Order of two Bloch levels at M in a tetragonal lattice with space group P4₂/m

A particle in the infinite continuum has H = −∇² + V, with

V = 0.3 C₁ − 0.3 C₂ − 0.5 C₃
C₁ = cos x + cos y
C₂ = cos x cos z − cos y cos z
C₃ = sin x sin y cos z

The coordinates are the phases bᵢ·r of the cell's reciprocal basis, so ∇² = ∂x² + ∂y² + 0.75∂z², with energies in units of ħ²b₁²/2m. Reciprocal vectors G = (h, j, l) have integer entries, and |G|² = h² + j² + 0.75l².

At Bloch vector k = (1/2, 1/2, 0), sector A is even under (x, y, z) → (−x, −y, −z), and odd under (−y, x, −z + π). Sector B is even under (−x, −y, −z) and (−y, x, z + π). Bound their lowest levels, E_A and E_B, and Δ = E_B − E_A.

Bounds are rounded outwards (lower ones down, upper ones up), and each term in a sum's upper bound is rounded up. Percentages and bounds on Δ come from the printed numbers.

Term by term V ≥ −(0.3×2 + 0.3×2 + 0.5×1) = −1.7, and subdividing the cell proves V ≥ v = −0.782.

Sector A has symmetrized waves of kinetic energy 0.5, 1.25, 2.5, …, of which seven are needed.

function | kinetic energy t | mean square
f₁ = sin(x/2) sin(y/2) | 0.5 | 1/4
f₂ = cos(x/2) cos(y/2) cos z | 1.25 | 1/8
f₃ = cos(3x/2 + y/2) − cos(x/2 − 3y/2) | 2.5 | 1
f₄ = cos(3x/2 − y/2) − cos(x/2 + 3y/2) | 2.5 | 1
f₅ = cos(3x/2 + y/2) cos z + cos(x/2 − 3y/2) cos z | 3.25 | 1/2
f₆ = cos(3x/2 − y/2) cos z + cos(x/2 + 3y/2) cos z | 3.25 | 1/2
f₇ = cos(3x/2) cos(3y/2) cos z | 5.25 | 1/8

C₁f₁ = −f₁ − (1/4) f₃ + (1/4) f₄
C₂f₁ = −(1/4) f₅ + (1/4) f₆
C₃f₁ = (1/4) f₂ − (1/8) f₅ − (1/8) f₆ + (1/4) f₇
Vf₁ = −0.3 f₁ − 0.125 f₂ − 0.075 f₃ + 0.075 f₄ + 0.1375 f₅ − 0.0125 f₆ − 0.125 f₇

So f₁ has energy θ = 0.5 − 0.3 = 0.2, and squared couplings (after normalization) w₂ = 0.125²/2 = 0.0078125, w₃ = 0.075²×4 = 0.0225, w₄ = 0.075²×4 = 0.0225, w₅ = 0.1375²×2 = 0.0378125, w₆ = 0.0125²×2 = 0.0003125 and w₇ = 0.125²/2 = 0.0078125. W = V − v is nonnegative with mean 0.482 in f₁, so Cauchy–Schwarz gives W ≥ |Wf₁⟩⟨Wf₁|/⟨f₁, Wf₁⟩ (Aronszajn). This rank-one term lifts the lowest level of −∇² + v from −0.282 to at least E, for any E between that and the next level, 0.468, at which Σ w/(t + v − E) ≤ 0.482²/(E + 0.282) − 0.482. At E = 0.138 the left side is 0.0078125/0.33 + 0.045/1.58 + 0.038125/2.33 + 0.0078125/4.33 ≤ 0.0237 + 0.0285 + 0.0164 + 0.0019 = 0.0705 and the right is at least 0.0711, so E_A ≥ 0.138. V averages 0 in f₅, so f₁ + u f₅ has energy (0.2 + 0.55 u + 6.5 u²)/(1 + 2 u²), and u = −0.045 gives E_A ≤ 0.188.

Sector B starts at t = 0.5, 1.25, 2.5, …, of which seven are needed.

function | t | mean square
g₁ = cos(x/2) cos(y/2) | 0.5 | 1/4
g₂ = sin(x/2) sin(y/2) cos z | 1.25 | 1/8
g₃ = cos(3x/2 + y/2) + cos(x/2 − 3y/2) | 2.5 | 1
g₄ = cos(3x/2 − y/2) + cos(x/2 + 3y/2) | 2.5 | 1
g₅ = cos(3x/2 + y/2) cos z − cos(x/2 − 3y/2) cos z | 3.25 | 1/2
g₆ = cos(3x/2 − y/2) cos z − cos(x/2 + 3y/2) cos z | 3.25 | 1/2
g₇ = sin(3x/2) sin(3y/2) cos z | 5.25 | 1/8

C₁g₁ = g₁ + (1/4) g₃ + (1/4) g₄
C₂g₁ = (1/4) g₅ + (1/4) g₆
C₃g₁ = (1/4) g₂ − (1/8) g₅ + (1/8) g₆ + (1/4) g₇
Vg₁ = 0.3 g₁ − 0.125 g₂ + 0.075 g₃ + 0.075 g₄ − 0.0125 g₅ − 0.1375 g₆ − 0.125 g₇

Here θ = 0.5 + 0.3 = 0.8, and w₂ = 0.125²/2 = 0.0078125, w₃ = 0.075²×4 = 0.0225, w₄ = 0.075²×4 = 0.0225, w₅ = 0.0125²×2 = 0.0003125, w₆ = 0.1375²×2 = 0.0378125 and w₇ = 0.125²/2 = 0.0078125. Now W has mean 1.082, and E = 0.45 lies between −0.282 and 0.468. The sum is 0.0078125/0.018 + 0.045/1.268 + 0.038125/2.018 + 0.0078125/4.018 ≤ 0.435 + 0.036 + 0.019 + 0.002 = 0.492, against 1.082²/0.732 − 1.082 ≥ 0.517, so E_B ≥ 0.45. V averages 0 in g₆, so g₁ + u g₆ has energy (0.8 − 0.55 u + 6.5 u²)/(1 + 2 u²), and u = 0.056 gives E_B ≤ 0.79.

So far 0.262 ≤ Δ ≤ 0.652, which already puts A lower. Now let P project on a sector's n functions of least kinetic energy, listed above or not. Ritz's upper bound ignores the rest. Schur's lower bound keeps the couplings to them, but lowers V to −0.782 among them. Aronszajn's lowers W = V + 0.782 ≥ 0 to WP(PWP)⁻¹PW, and also bounds the second level, which Temple's inequality needs.

sector | n | Ritz (upper) | Schur | Aronszajn | Temple | (upper − best lower)/splitting | time
A | 1 | 0.200 | 0.130 | 0.138 | −0.130 | 11% | 3 ms
A | 4 | 0.176 | 0.157 | 0.158 | 0.140 | 3.3% | 3 ms
A | 9 | 0.16130 | 0.16109 | 0.16109 | 0.16036 | 0.038% | 3 ms
A | 23 | 0.1611233 | 0.1611149 | 0.1611150 | 0.1610634 | 0.0015% | 4 ms
B | 1 | 0.80 | 0.44 | 0.45 | no bound | 63% | 3 ms
B | 4 | 0.726 | 0.707 | 0.708 | 0.537 | 3.3% | 3 ms
B | 9 | 0.7139 | 0.7124 | 0.7124 | 0.6858 | 0.27% | 4 ms
B | 23 | 0.7126039 | 0.7125970 | 0.7125970 | 0.7123232 | 0.0013% | 5 ms

Hence 0.5514737 ≤ Δ ≤ 0.5514889, and A is lower. Among all the levels at this k (uncertified), E_A is band 1 and E_B is band 4.

First-order perturbation theory gives Δ = 0.6. Second order gives 0.2 − 0.0078125/0.75 − 0.045/2 − 0.038125/2.75 − 0.0078125/4.75 ≈ 0.1516 for A, which is provably too low, by about 1.7% of |Δ|. For B it gives 0.8 − 0.0078125/0.75 − 0.045/2 − 0.038125/2.75 − 0.0078125/4.75 ≈ 0.7516, which is provably too high, by about 7.1% of |Δ|.

Against E_B ≈ 0.712598 (from a more precise calculation), at n = 9 the Ritz value, 0.713869, is 0.001271 too high and the Schur bound, 0.712403, is 0.000195 too low. The omitted part of the state has mean kinetic energy 5.9 and mean potential −0.14 (uncertified), where the bound assumes −0.782. Giving every omitted function the least of their kinetic energies, 5.5, makes the Schur bound 0.712233, which multiplies its error by 1.9. Using the floor −1.7 instead makes the Schur bound 0.711996, which multiplies its error by 3.1.